Ising model on the stuffed honeycomb lattice, with J₁, J₁′, J₂, J₃, J₃′ and J₄

The infinite stuffed honeycomb lattice consists of the integer points (x, y), of type A where x − y is divisible by 3 and B elsewhere, with metric R² = x² + xy + y². Each site has a spin σ = ±1, and H = Σ J σᵢσⱼ, counting each pair once, with couplings labelled by symmetry class.

class | R² | example | pairs per site
1 | 1 | (0,0) to (1,0), A–B | 2
1′ | 1 | (1,0) to (0,1), B–B | 1
2 | 3 | (2,0) to (0,1), B–B | 2
3 | 4 | (0,0) to (2,0), A–B | 2
3′ | 4 | (−1,0) to (1,0), B–B | 1
4 | 7 | (0,0) to (2,1), A–B | 4

Bound the ground-state energy per site, E₀, for (J₁, J₁′, J₂, J₃, J₃′, J₄) = (5, 1, 3, −4, 1, −3), (−5, 3, 1, −1, 2, 1) and (−8, −1, 2, 1, −3, 3).

With spatial averages C = ⟨σᵢσⱼ⟩, the energy per site is E = 2J₁C₁ + J₁′C₁′ + 2J₂C₂ + 2J₃C₃ + J₃′C₃′ + 4J₄C₄. An inequality that holds in every state of a small cluster can be averaged over all the cluster's symmetry images. That makes it a linear constraint on these moments in any configuration, periodic or not. Below, a, b, c, … are the values on a cluster's sites, in order, and brackets give the classes of their pairs. Each step adds a constraint that the last optimum violates, and minimizes E again. The steps were picked from a wider search, with the final certificate known.

For (5, 1, 3, −4, 1, −3), E = 10C₁ + C₁′ + 6C₂ − 8C₃ + C₃′ − 12C₄. Term by term, E ≥ −38 at the moments (C₁, C₁′, C₂, C₃, C₃′, C₄) = (−1, −1, −1, 1, −1, 1).
On the right triangle a (0,0), b (2,0), c (1,2) [bc in class 2; ab in 3; ac in 4], ⟨(b+c−a)²⟩ = 3 + 2C₂ − 2C₃ − 2C₄ ≥ 1, as the sum is odd, so L₁ = 1 + C₂ − C₃ − C₄ ≥ 0. It was −2 at the last optimum; now linear programming gives E ≥ −26 at (−1, −1, 1, 1, −1, 1).
On the equilateral triangle a (0,0), b (2,0), c (0,2) [ab, ac in 3; bc in 3′], (b+c−a)² ≥ 1 gives L₂ = 1 − 2C₃ + C₃′ ≥ 0. It was −2; now E ≥ −24 at (−1, −1, 0, 0, −1, 1).
On (0,0), (2,1), (1,2) [bc in 1′; ab, ac in 4], (b+c−a)² ≥ 1 gives L₃ = 1 + C₁′ − 2C₄ ≥ 0. It was −2; now E ≥ −22 at (−1, 1, 0, 0, −1, 1).
On (1,−1), (3,0), (0,1) [ac in 2; ab, bc in 4], (a−b+c)² ≥ 1 gives L₄ = 1 + C₂ − 2C₄ ≥ 0. It was −1, but (−1, 1, 1, 1, 1, 1) still reaches −22.
On (0,0), (0,1), (2,1) [ab in 1; bc in 3′; ac in 4], (a+b−c)² ≥ 1 gives L₅ = 1 + C₁ − C₃′ − C₄ ≥ 0. It was −2; now E ≥ −58/3 at (−1, −1/3, −1/3, 1/3, −1/3, 1/3).
On (−1,0), (0,0), (1,0) [ab, bc in 1; ac in 3′], (a+b+c)² ≥ 1 gives L₆ = 1 + 2C₁ + C₃′ ≥ 0. It was −4/3; now E ≥ −15 at (−1/2, 0, 0, 1/2, 0, 1/2).
On a (2,−1), b (0,0), c (1,0), d (2,1), e (0,2) [ac, bc in 1; cd, ce, de in 2; ab in a further class 2′, with R² = 3; ad, be in 3; ae, bd in 4], ⟨(a+b+c−d−e)²⟩ = 5 + 4C₁ − 2C₂ − 4C₃ − 4C₄ + 2C₂′ ≥ 1, so 2 + 2C₁ − C₂ − 2C₃ − 2C₄ + C₂′ ≥ 0. On a (0,0), b (2,0), c (1,1), d (−1,2), e (1,2) [bc, ce in 1; be in 2; ac, ad, cd in 2′; ab, de in 3; ae, bd in 4], ⟨(b+c+e−a−d)²⟩ = 5 + 4C₁ + 2C₂ − 4C₃ − 4C₄ − 2C₂′ ≥ 1, so 2 + 2C₁ + C₂ − 2C₃ − 2C₄ − C₂′ ≥ 0. Adding these two cancels C₂′ and leaves 4 + 4C₁ − 4C₃ − 4C₄ ≥ 0, or L₇ = 1 + C₁ − C₃ − C₄ ≥ 0. It was −1/2; now E ≥ −14 at (−2/3, −1, −2/3, 1/3, 1/3, 0).
On (−1,0), (0,0), (0,1) [ab, bc in 1; ac in 2], (a+b+c)² ≥ 1 gives L₈ = 1 + 2C₁ + C₂ ≥ 0. It was −1; now E ≥ −38/3 at (−1/3, −1/3, −1/3, 1/3, −1/3, 1/3).
On a (0,−1), b (−1,0), c (0,0), d (1,0), e (0,1) [ac, bc, cd, ce in 1; ab, de in 1′; ad, be in 2; ae, bd in 3′], ⟨(a+b+c+d+e)²⟩ = 5 + 8C₁ + 4C₁′ + 4C₂ + 4C₃′ ≥ 1, so L₉ = 1 + 2C₁ + C₁′ + C₂ + C₃′ ≥ 0. It was −2/3; now E ≥ −12 at (−1/3, −1/3, −1/3, 1/3, 1/3, 1/3).
The certificate is E + 12 = 2L₁ + 2L₄ + 6L₇ + L₈ + L₉, in which no term is negative. From above, a search of periodic cells suggests σ = −1 only where 4x − y ≡ 0, 1, 2, 3, 5, 10 mod 12 (12-site cell). Per cell 16 of 24, 4 of 12, 16 of 24, 8 of 24, 8 of 12 and 16 of 48 pairs are antiparallel, and the moments are (−1/3, 1/3, −1/3, 1/3, −1/3, 1/3), so E₀ = −12.
Relative to the ordering energy (a uniformly random configuration’s energy minus this one’s), 12, the gap went 217%, 117%, 100%, 83%, 83%, 61%, 25%, 17%, 5.6%, 0, and dropping one constraint reopens it to 17% (L₁), 17% (L₄), 25% (L₇), 6.7% (L₈) or 5.6% (L₉). The simpler choice of σ = +1 only where x − y ≡ 0, 4, 5 mod 9 (9-site cell) has moments (−1/3, 5/9, 1/9, 1/9, −1/3, 5/9), so the certificate's nonzero terms are L₁ = 4/9, L₈ = 4/9 and L₉ = 2/3, and it lies 2·(4/9) + 4/9 + 2/3 = 2 above the lower bound.

For (−5, 3, 1, −1, 2, 1), E = −10C₁ + 3C₁′ + 2C₂ − 2C₃ + 2C₃′ + 4C₄. With L₁ to L₉, E ≥ −21 at (1, −1, −1, 0, −1, −1).
On (0,0), (1,0), (0,1) [ab, ac in 1; bc in 1′], (b+c−a)² ≥ 1 gives L₁₀ = 1 − 2C₁ + C₁′ ≥ 0. It was −2; now E ≥ −15 at (1, 1, −1, 0, −1, −1).
On the sites of L₆, (a−b+c)² ≥ 1 gives L₁₁ = 1 − 2C₁ + C₃′ ≥ 0. It was −2; now E ≥ −13 at (1, 1, −1, 1, 1, −1).
On the sites of L₄, (a+b+c)² ≥ 1 gives L₁₂ = 1 + C₂ + 2C₄ ≥ 0. It was −2; now E ≥ −9 at (1, 1, −1/3, 1, 1, −1/3).
On (0,0), (2,0), (0,1) [ac in 1; bc in 2; ab in 3], (b+c−a)² ≥ 1 gives L₁₃ = 1 − C₁ + C₂ − C₃ ≥ 0. It was −4/3, but (1, 1, 1, 1, 1, −1) still reaches −9.
On (0,0), (2,0), (2,1) [bc in 1′; ab in 3; ac in 4], (a−b+c)² ≥ 1 gives L₁₄ = 1 − C₁′ − C₃ + C₄ ≥ 0. It was −2; now E ≥ −8 at (1/2, 0, 0, 1/2, 0, −1/2).
On the centred hexagon a (1,0), b (2,0), c (0,1), d (1,1), e (2,1), f (0,2), g (1,2) [ad, bd, cd, de, df, dg in 1; ab, ac, be, cf, eg, fg in 1′; ae, af, bc, bg, cg, ef in 2; ag, bf, ce in 3′], ⟨(a+b+c−3d+e+f+g)²⟩ = 15 − 36C₁ + 12C₁′ + 12C₂ + 6C₃′ ≥ 1, so L₁₅ = 7 − 18C₁ + 6C₁′ + 6C₂ + 3C₃′ ≥ 0. It was −2; now E ≥ −71/9 at (4/9, −1/9, 1/3, 4/9, −1/9, −2/3).
On the sites of L₃, (a+b+c)² ≥ 1 gives L₁₆ = 1 + C₁′ + 2C₄ ≥ 0. It was −4/9; now E ≥ −22/3 at (1/2, 0, 1/3, 1/2, 0, −1/2).
On a (2,−1), b (0,0), c (2,0), d (0,1), e (1,2) [ac, bd in 1; cd, ce, de in 2; ab in 2′; ad, bc in 3; ae, be in 4], ⟨(a+b−c−d+e)²⟩ = 5 − 4C₁ − 2C₂ − 4C₃ + 4C₄ + 2C₂′ ≥ 1, so 2 − 2C₁ − C₂ − 2C₃ + 2C₄ + C₂′ ≥ 0. On a (1,−1), b (0,0), c (2,0), d (1,1), e (−1,2) [ab, cd in 1; ac in 2; bd, be, de in 2′; ad, bc in 3; ae, ce in 4], ⟨(a−b+c−d+e)²⟩ = 5 − 4C₁ + 2C₂ − 4C₃ + 4C₄ − 2C₂′ ≥ 1, so 2 − 2C₁ + C₂ − 2C₃ + 2C₄ − C₂′ ≥ 0. Adding these two cancels C₂′ and leaves 4 − 4C₁ − 4C₃ + 4C₄ ≥ 0, or L₁₇ = 1 − C₁ − C₃ + C₄ ≥ 0. It was −1/2; now E ≥ −19/3 at (2/3, 1/3, 1/3, −1/3, 1/3, −2/3).
The certificate is E + 19/3 = L₁₁ + (1/3)L₁₅ + L₁₆ + 2L₁₇. Take σ = −1 only where x − y ≡ 0, 1, 2, 3, 5, 10 mod 12 (12-site cell). Per cell 8 of 24, 8 of 12, 8 of 24, 8 of 24, 8 of 12 and 32 of 48 pairs are antiparallel, and the moments are (1/3, −1/3, 1/3, 1/3, −1/3, −1/3), so E₀ = −19/3.
Relative to the ordering energy, 19/3, the gap went 232%, 137%, 105%, 42%, 42%, 26%, 25%, 16%, 0, and dropping one constraint reopens it to 26% (L₁₁), 21% (L₁₅), 16% (L₁₆) or 16% (L₁₇). The simpler choice of σ = +1 only where x − y ≡ 0, 1, 2, 3 mod 9 (9-site cell) has moments (1/3, 5/9, 1/9, −1/9, −1/3, −5/9), so the certificate's nonzero terms are L₁₅ = 4, L₁₆ = 4/9 and L₁₇ = 2/9, and it lies (1/3)·4 + 4/9 + 2·(2/9) = 20/9 above the lower bound.

For (−8, −1, 2, 1, −3, 3), E = −16C₁ − C₁′ + 4C₂ + 2C₃ − 3C₃′ + 12C₄. With L₁ to L₁₇, E ≥ −30 at (1, 1, 1, −1, 1, −1).
On (0,0), (1,0), (2,0) [ab in 1; bc in 1′; ac in 3], (a−b+c)² ≥ 1 gives L₁₈ = 1 − C₁ − C₁′ + C₃ ≥ 0. It was −2; now E ≥ −98/5 at (3/5, 1/5, 1/5, −1/5, 1, −3/5).
On a (3,−2), b (0,0), c (1,0), d (0,1), e (1,1) [bc, bd, ce, de in 1; cd in 1′; be in 2′; ac in 3′; ab, ae in 4; ad in a further class 5, with R² = 9], ⟨(a+b−c−d+e)²⟩ = 5 − 8C₁ + 2C₁′ − 2C₃′ + 4C₄ + 2C₂′ − 2C₅ ≥ 1, so 2 − 4C₁ + C₁′ − C₃′ + 2C₄ + C₂′ − C₅ ≥ 0. On a (1,−2), b (−1,0), c (0,0), d (2,0), e (0,1) [bc, ce in 1; be, de in 2; ac in 2′; ab, cd in 3; ad, ae in 4; bd in 5], ⟨(a+b−c+d+e)²⟩ = 5 − 4C₁ + 4C₂ + 4C₄ − 2C₂′ + 2C₅ ≥ 1, so 2 − 2C₁ + 2C₂ + 2C₄ − C₂′ + C₅ ≥ 0. Adding these two cancels C₂′ and C₅ and leaves L₁₉ = 4 − 6C₁ + C₁′ + 2C₂ − C₃′ + 4C₄ ≥ 0. It was −12/5; now E ≥ −106/7 at (3/7, 3/7, 1, −1/7, 1, −5/7).
On (0,0), (1,0), (2,1) [ab in 1; bc in 2; ac in 4], (a−b+c)² ≥ 1 gives L₂₀ = 1 − C₁ − C₂ + C₄ ≥ 0. It was −8/7; now E ≥ −274/19 at (5/19, 11/19, 3/19, −3/19, 1, −11/19).
On a (3,−2), b (0,0), c (1,0), d (0,1), e (1,1) [bc, bd, ce, de in 1; cd in 1′; be in 2′; ac in 3′; ab, ae in 4; ad in 5], ⟨(a+b−c−d+e)²⟩ = 5 − 8C₁ + 2C₁′ − 2C₃′ + 4C₄ + 2C₂′ − 2C₅ ≥ 1, so 2 − 4C₁ + C₁′ − C₃′ + 2C₄ + C₂′ − C₅ ≥ 0. On a (2,−1), b (−1,0), c (0,0), d (2,0), e (1,1) [ad, bc, de in 1; ac, ae, ce in 2′; cd in 3; ab, be in 4; bd in 5], ⟨(a+b−c−d+e)²⟩ = 5 − 6C₁ + 2C₃ + 4C₄ − 2C₂′ − 2C₅ ≥ 1, so 2 − 3C₁ + C₃ + 2C₄ − C₂′ − C₅ ≥ 0. On a (1,−2), b (−1,0), c (1,0), d (2,0), e (0,1) [cd, ce in 1′; be, de in 2; ab, ac in 3; bc in 3′; ad, ae in 4; bd in 5], ⟨(a+b−c+d+e)²⟩ = 5 − 4C₁′ + 4C₂ − 2C₃′ + 4C₄ + 2C₅ ≥ 1, so 2 − 2C₁′ + 2C₂ − C₃′ + 2C₄ + C₅ ≥ 0. Adding these three with weights 1, 1 and 2 cancels C₂′ and C₅ and leaves L₂₁ = 8 − 7C₁ − 3C₁′ + 4C₂ + C₃ − 3C₃′ + 8C₄ ≥ 0. It was −52/19; now E ≥ −306/23 at (7/23, 3/23, 3/23, −13/23, 7/23, −13/23).
On (0,1), (3,1), (0,4) [all pairs in class 5], (a+b+c)² ≥ 1 gives 1 + 3C₅ ≥ 0. On a (3,−2), b (0,0), c (1,0), d (0,1), e (1,1) [bc, bd, ce, de in 1; cd in 1′; be in 2′; ac in 3′; ab, ae in 4; ad in 5], ⟨(a+b−c−d+e)²⟩ = 5 − 8C₁ + 2C₁′ − 2C₃′ + 4C₄ + 2C₂′ − 2C₅ ≥ 1, so 2 − 4C₁ + C₁′ − C₃′ + 2C₄ + C₂′ − C₅ ≥ 0. On a (2,−1), b (−1,0), c (0,0), d (2,0), e (1,1) [ad, bc, de in 1; ac, ae, ce in 2′; cd in 3; ab, be in 4; bd in 5], ⟨(a+b−c−d+e)²⟩ = 5 − 6C₁ + 2C₃ + 4C₄ − 2C₂′ − 2C₅ ≥ 1, so 2 − 3C₁ + C₃ + 2C₄ − C₂′ − C₅ ≥ 0. Adding these three with weights 2, 3 and 3 cancels C₂′ and C₅ and leaves L₂₂ = 14 − 21C₁ + 3C₁′ + 3C₃ − 3C₃′ + 12C₄ ≥ 0. It was −32/23; now E ≥ −278/21 at (3/7, 3/7, 1/21, −1/7, −1/7, −11/21).
On (3,0), (0,1), (1,3) [ab, ac in 4; bc in a further class 4′, with R² = 7], (a+b+c)² ≥ 1 gives 1 + 2C₄ + C₄′ ≥ 0. On (0,1), (3,1), (0,4) [all pairs in class 5], (a+b+c)² ≥ 1 gives 1 + 3C₅ ≥ 0. On a (1,−2), b (0,−1), c (0,0), d (1,0), e (2,0) [ab, bc, cd in 1; de in 1′; bd in 2; ac in 2′; ad, ce in 3; ae in 4; be in 4′], ⟨(a−b+c−d+e)²⟩ = 5 − 6C₁ − 2C₁′ + 2C₂ + 2C₄ + 2C₂′ − 2C₄′ ≥ 1, so 2 − 3C₁ − C₁′ + C₂ + C₄ + C₂′ − C₄′ ≥ 0. On a (2,−1), b (−1,0), c (0,0), d (2,0), e (1,1) [ad, bc, de in 1; ac, ae, ce in 2′; cd in 3; ab, be in 4; bd in 5], ⟨(a+b−c−d+e)²⟩ = 5 − 6C₁ + 2C₃ + 4C₄ − 2C₂′ − 2C₅ ≥ 1, so 2 − 3C₁ + C₃ + 2C₄ − C₂′ − C₅ ≥ 0. Adding these four with weights 3, 1, 3 and 3 cancels C₂′, C₄′ and C₅ and leaves L₂₃ = 16 − 18C₁ − 3C₁′ + 3C₂ + 3C₃ + 15C₄ ≥ 0. It was −8/7; now E ≥ −118/9 at (5/9, 5/9, 1/9, 1/9, 1/9, −1/3).
The certificate is E + 118/9 = (1/6)L₁₁ + (1/3)L₁₈ + (2/3)L₁₉ + (7/12)L₂₁ + (1/4)L₂₂ + (1/9)L₂₃. Take σ = −1 only where x + y ≡ 0, 1, 2 mod 6 (18-site cell). Per cell 8 of 36, 4 of 18, 16 of 36, 16 of 36, 8 of 18 and 48 of 72 pairs are antiparallel, which matches the optimum, so E₀ = −118/9.
Relative to the ordering energy, 118/9, the gap went 129%, 49%, 15%, 10%, 1.5%, 0.97%, 0, and dropping one constraint reopens it to 0.68% (L₁₈), 1.4% (L₁₉), 9.6% (L₂₁), 1.5% (L₂₂) or 0.97% (L₂₃). Dropping just L₁₁ costs nothing. For general couplings the multipliers are (−7J₁ − 5J₁′ − 5J₂ − 17J₃ − J₃′ − 12J₄)/6 on L₁₁, (J₁ + 2J₁′ + 8J₂ + 17J₃ + J₃′ − 6J₄)/6 on L₁₈, (J₁ + 2J₁′ + 5J₂ + 5J₃ + J₃′)/3 on L₁₉, (−4J₁ − 5J₁′ − 5J₂ − 14J₃ − 4J₃′ − 6J₄)/12 on L₂₁, (−2J₁ − J₁′ − 5J₂ − 4J₃ − 2J₃′ − 2J₄)/12 on L₂₂ and (2J₁ + J₁′ + J₂ + 4J₃ + 2J₃′ + 6J₄)/9 on L₂₃. Varying J₄ alone, the proof holds for 17/6 ≤ J₄ ≤ 37/12.

The searches whose results were kept took 1 s.